Ising model on the tetragonal lattice of chains, with J₁, J₂, J₃, J₃′, J₅′ and h

The infinite tetragonal lattice of chains consists of the integer points (x, y, z), with metric R² = 3x² + 3y² + z². Each site has a spin σ = ±1, and H = Σ J σᵢσⱼ − Σ h σᵢ, counting each pair once, with couplings labelled by symmetry class.

class | R² | example | pairs per site
1 | 1 | (0,0,0) to (0,0,1) | 1
2 | 3 | (0,0,0) to (1,0,0) | 2
3 | 4 | (0,0,0) to (1,0,1), Δz = ±1 | 4
3′ | 4 | (0,0,0) to (0,0,2), Δz = ±2 | 1
5′ | 7 | (0,0,0) to (1,1,1), Δz = ±1 | 4

Bound the ground-state energy per site, E₀, for (J₁, J₂, J₃, J₃′, J₅′, h) = (5, −1, 1, 1, 1, 26), (8, 4, 2, −3, 1, 50), (8, 8, 1, 6, −2, 30), (−6, 1, 1, 1, 1, 10), (8, 6, 1, 4, 4, 63) and (5, 2, −1, 1, −1, 6).

With spatial averages M = ⟨σ⟩ and C = ⟨σᵢσⱼ⟩, the energy per site is E = J₁C₁ + 2J₂C₂ + 4J₃C₃ + J₃′C₃′ + 4J₅′C₅′ − hM. An inequality that holds in every state of a small cluster can be averaged over all the cluster's symmetry images. That makes it a linear constraint on these moments in any configuration, periodic or not. Below, a, b, c, … are the values on a cluster's sites, in order, and brackets give the classes of their pairs. Each step adds a constraint that the last optimum violates, and minimizes E again. The steps were picked from a wider search, with the final certificate known.

For (5, −1, 1, 1, 1, 26), E = −26M + 5C₁ − 2C₂ + 4C₃ + C₃′ + 4C₅′. Term by term, E ≥ −42 at the moments (M, C₁, C₂, C₃, C₃′, C₅′) = (1, −1, 1, −1, −1, −1).
On the pair a (0,0,0), b (0,0,1) [in class 1], L₁ = ⟨(1−a)(1−b)⟩ = 1 − 2M + C₁ ≥ 0. It was −2 at the last optimum; now linear programming gives E ≥ −32 at (1, 1, 1, −1, −1, −1).
On (0,0,0), (1,1,1) [in class 5′], L₂ = ⟨(1−a)(1−b)⟩ = 1 − 2M + C₅′ ≥ 0. It was −2; now E ≥ −24 at (1, 1, 1, −1, −1, 1).
On (0,0,0), (1,0,1) [in class 3], L₃ = ⟨(1−a)(1−b)⟩ = 1 − 2M + C₃ ≥ 0. It was −2; now E ≥ −16 at (1, 1, 1, 1, −1, 1).
On (0,0,0), (0,0,2) [in class 3′], L₄ = ⟨(1−a)(1−b)⟩ = 1 − 2M + C₃′ ≥ 0. It was −2, but (0, −1, 1, −1, −1, −1) still reaches −16.
On the triangle a (0,0,0), b (1,1,1), c (0,0,2) [ac in class 3′; ab, bc in 5′], ⟨(a+b+c)²⟩ = 3 + 2C₃′ + 4C₅′ ≥ 1, as the sum is odd, so L₅ = 1 + C₃′ + 2C₅′ ≥ 0. It was −2; now E ≥ −46/3 at (1/3, −1/3, 1, −1/3, −1/3, −1/3).
The certificate is E + 46/3 = 5L₁ + (10/3)L₂ + 4L₃ + (2/3)L₄ + (1/3)L₅ + 2(1 − C₂), in which no term is negative. From above, a search of periodic cells suggests σ = −1 only where z ≡ 0 mod 3 (3-site cell). Per cell 2 of 3, 0 of 6, 8 of 12, 2 of 3 and 8 of 12 pairs are antiparallel, which matches the optimum, so E₀ = −46/3.
Relative to the ordering energy (a uniformly random configuration’s energy minus this one’s), 46/3, the gap went 174%, 109%, 57%, 4.3%, 4.3%, 0, and dropping one constraint reopens it to 57% (L₁), 43% (L₂), 43% (L₃), 4.3% (L₄) or 4.3% (L₅). For general couplings the multipliers are J₁ on L₁, (4J₅′ + h − 2J₁ − 8J₃ − 2J₃′)/3 on L₂, 4J₃ on L₃, (4J₃′ + h − 2J₁ − 8J₃ − 8J₅′)/6 on L₄, (2J₁ + 8J₃ + 2J₃′ + 8J₅′ − h)/6 on L₅ and −2J₂ on (1 − C₂). Varying h alone, the proof holds for 22 ≤ h ≤ 28. Below 22 the structure is beaten by σ = −1 only where z ≡ 0 mod 2 (2-site cell), with moments (0, −1, 1, −1, 1, −1). Above 28 it is beaten by σ = +1 everywhere, with moments (1, 1, 1, 1, 1, 1).

For (8, 4, 2, −3, 1, 50), E = −50M + 8C₁ + 8C₂ + 8C₃ − 3C₃′ + 4C₅′. With L₁ to L₅, E ≥ −41 at (1, 1, −1, 1, 1, 1).
On (0,0,0), (1,0,0) [in class 2], L₆ = ⟨(1−a)(1−b)⟩ = 1 − 2M + C₂ ≥ 0. It was −2; now E ≥ −31 at (0, −1, −1, −1, 1, −1).
On (0,0,0), (1,0,0), (0,0,1) [ac in 1; ab in 2; bc in 3], (a+b+c)² ≥ 1 gives L₇ = 1 + C₁ + C₂ + C₃ ≥ 0. It was −2; now E ≥ −29 at (1/3, −1/3, −1/3, −1/3, 1, −1/3).
On the rectangle a (0,0,0), b (1,0,0), c (0,0,1), d (1,0,1) [ac, bd in 1; ab, cd in 2; ad, bc in 3], ⟨(a+b+c+d−1)²⟩ = 5 − 8M + 4C₁ + 4C₂ + 4C₃ ≥ 1, so L₈ = 1 − 2M + C₁ + C₂ + C₃ ≥ 0. It was −2/3; now E ≥ −28 at (1/2, 0, 0, 0, 1, 0).
The certificate is E + 28 = (13/2)L₁ + 4L₂ + (13/2)L₃ + (13/2)L₆ + (3/2)L₈ + 3(1 − C₃′). Take σ = −1 only at (0,0,0), with periods (0,0,2), (1,1,0), (1,−1,0) (4-site cell). Per cell 2 of 4, 4 of 8, 8 of 16, 0 of 4 and 8 of 16 pairs are antiparallel, which matches the optimum, so E₀ = −28.
Relative to the ordering energy, 28, the gap went 46%, 11%, 3.6%, 0, and dropping one constraint reopens it to 46% (L₁), 18% (L₂), 46% (L₃), 46% (L₆) or 3.6% (L₈). As C₂ = −(1/2)L₁ − (1/2)L₃ + (1/2)L₆ + (1/2)L₈, any configuration within ε of E₀ has −(1/13)ε ≤ C₂ ≤ (1/3)ε.

For (8, 8, 1, 6, −2, 30), E = −30M + 8C₁ + 16C₂ + 4C₃ + 6C₃′ − 8C₅′. With L₁ to L₈, E ≥ −34 at (0, −1, −1, 1, −1, 1).
On the sites of L₅, (a−b+c)² ≥ 1 gives L₉ = 1 + C₃′ − 2C₅′ ≥ 0. It was −2; now E ≥ −26 at (0, −1, −1, 1, −1, 0).
On (0,0,0), (0,0,1), (0,0,2) [ab, bc in 1; ac in 3′], (a+b+c)² ≥ 1 gives L₁₀ = 1 + 2C₁ + C₃′ ≥ 0. It was −2; now E ≥ −22 at (0, −1, −1, 1, 1, 1).
The certificate is E + 22 = 11L₆ + 4L₈ + 4L₉ + 2L₁₀ + (1 + C₂). Take σ = −1 only where 2x + 2y + z ≡ 0, 1 mod 4 (4-site cell). Per cell 2 of 4, 8 of 8, 8 of 16, 4 of 4 and 8 of 16 pairs are antiparallel, and the moments are (0, 0, −1, 0, −1, 0), so E₀ = −22.
Relative to the ordering energy, 22, the gap went 55%, 18%, 0, and dropping one constraint reopens it to 64% (L₆), 9.1% (L₈), 36% (L₉) or 18% (L₁₀). The simpler choice of σ = −1 only where x + y ≡ 0 mod 2 (2-site cell) has moments (0, 1, −1, −1, 1, 1), so the certificate's nonzero term is L₁₀ = 4, and it lies 2·4 = 8 above the lower bound.

For (−6, 1, 1, 1, 1, 10), E = −10M − 6C₁ + 2C₂ + 4C₃ + C₃′ + 4C₅′. With L₁ to L₁₀, E ≥ −15 at (0, 1, −1, −1, 1, −1).
On (0,0,0), (0,1,0), (1,0,1) [ab in 2; ac in 3; bc in 5′], (a+b+c)² ≥ 1 gives L₁₁ = 1 + C₂ + C₃ + C₅′ ≥ 0. It was −2; now E ≥ −13 at (1/3, 1, −1/3, −1/3, −1/3, −1/3).
On the sites of L₁₀, (a−b+c)² ≥ 1 gives L₁₂ = 1 − 2C₁ + C₃′ ≥ 0. It was −4/3; now E ≥ −35/3 at (1/3, 1, −1/3, −1/3, 1, −1/3).
On the rectangle a (0,0,0), b (0,1,0), c (1,0,1), d (1,1,1) [ab, cd in 2; ac, bd in 3; ad, bc in 5′], ⟨(a+b+c+d−1)²⟩ = 5 − 8M + 4C₂ + 4C₃ + 4C₅′ ≥ 1, so L₁₃ = 1 − 2M + C₂ + C₃ + C₅′ ≥ 0. It was −2/3; now E ≥ −11 at (0, 1, 1, −1, 1, −1).
On the sites of L₇, (b+c−a)² ≥ 1 gives L₁₄ = 1 − C₁ − C₂ + C₃ ≥ 0. It was −2; now E ≥ −10 at (1/2, 1, 0, 0, 1, 0).
The certificate is E + 10 = (3/2)L₂ + L₃ + L₁₂ + (5/2)L₁₃ + (1/2)L₁₄ + (7/2)(1 − C₁). Take σ = −1 only at (0,0,0), with periods (0,0,1), (2,0,0), (0,2,0) (4-site cell). Per cell 0 of 4, 4 of 8, 8 of 16, 0 of 4 and 8 of 16 pairs are antiparallel, which matches the optimum, so E₀ = −10.
Relative to the ordering energy, 10, the gap went 50%, 30%, 17%, 10%, 0, and dropping one constraint reopens it to 30% (L₂), 10% (L₁₂), 17% (L₁₃) or 10% (L₁₄). Dropping just L₃ costs nothing. For general couplings the multipliers are (8J₅′ + h − 4J₂ − 8J₃)/4 on L₂, (h − 8J₅′)/2 on L₃, J₃′ on L₁₂, (4J₂ + 8J₃ + 8J₅′ − h)/4 on L₁₃, (8J₃ + 8J₅′ − 4J₂ − h)/4 on L₁₄ and (4J₂ + h − 4J₁ − 8J₃ − 8J₃′ − 8J₅′)/4 on (1 − C₁). Varying h alone, the proof holds for 8 ≤ h ≤ 12. Below 8 the structure is beaten by σ = −1 only where y ≡ 0 mod 2 (2-site cell), with moments (0, 1, 0, 0, 1, −1).

For (8, 6, 1, 4, 4, 63), E = −63M + 8C₁ + 12C₂ + 4C₃ + 4C₃′ + 16C₅′. With L₁ to L₁₄, E ≥ −33 at (1/3, −1/3, −1/3, 1/3, −1/3, −1/3).
The certificate is E + 33 = L₁ + 16L₂ + (5/2)L₄ + 8L₆ + 4L₈ + (3/2)L₁₀. Take σ = −1 only where 3x + 3y + 2z ≡ 0, 1 mod 6 (6-site cell). Per cell 4 of 6, 8 of 12, 8 of 24, 4 of 6 and 16 of 24 pairs are antiparallel, which matches the optimum, so E₀ = −33.
Relative to the ordering energy, 33, dropping one constraint reopens the gap to 6.1% (L₁), 55% (L₂), 7.6% (L₄) or 30% (L₆). Dropping just L₈ or L₁₀ costs nothing. The simpler choice of σ = −1 only where 2x + 2y + z ≡ 0 mod 4 (4-site cell) has moments (1/2, 0, 0, 0, 0, 0), so the certificate's nonzero term is L₁₀ = 1, and it lies (3/2)·1 = 3/2 above the lower bound.

For (5, 2, −1, 1, −1, 6), E = −6M + 5C₁ + 4C₂ − 4C₃ + C₃′ − 4C₅′. With L₁ to L₁₄, E ≥ −16 at (0, −1, −1, 1, 1, 1).
On the sites of L₁₁, (a+b−c)² ≥ 1 gives L₁₅ = 1 + C₂ − C₃ − C₅′ ≥ 0. It was −2; now E ≥ −8 at (1/3, −1/3, −1/3, 1, −1/3, −1/3).
The certificate is E + 8 = 3L₁ + L₁₀ + 4L₁₅. Take σ = −1 only where x + y + z ≡ 0 mod 2 (2-site cell). Per cell 2 of 2, 4 of 4, 0 of 8, 0 of 2 and 8 of 8 pairs are antiparallel, and the moments are (0, −1, −1, 1, 1, −1), so E₀ = −8.
Relative to the ordering energy, 8, the gap went 100%, 0, and dropping one constraint reopens it to 75% (L₁), 25% (L₁₀) or 100% (L₁₅). The simpler choice of σ = +1 everywhere has moments (1, 1, 1, 1, 1, 1), so the certificate's nonzero term is L₁₀ = 4, and it lies 4 above the lower bound.

The searches whose results were kept took 1 s.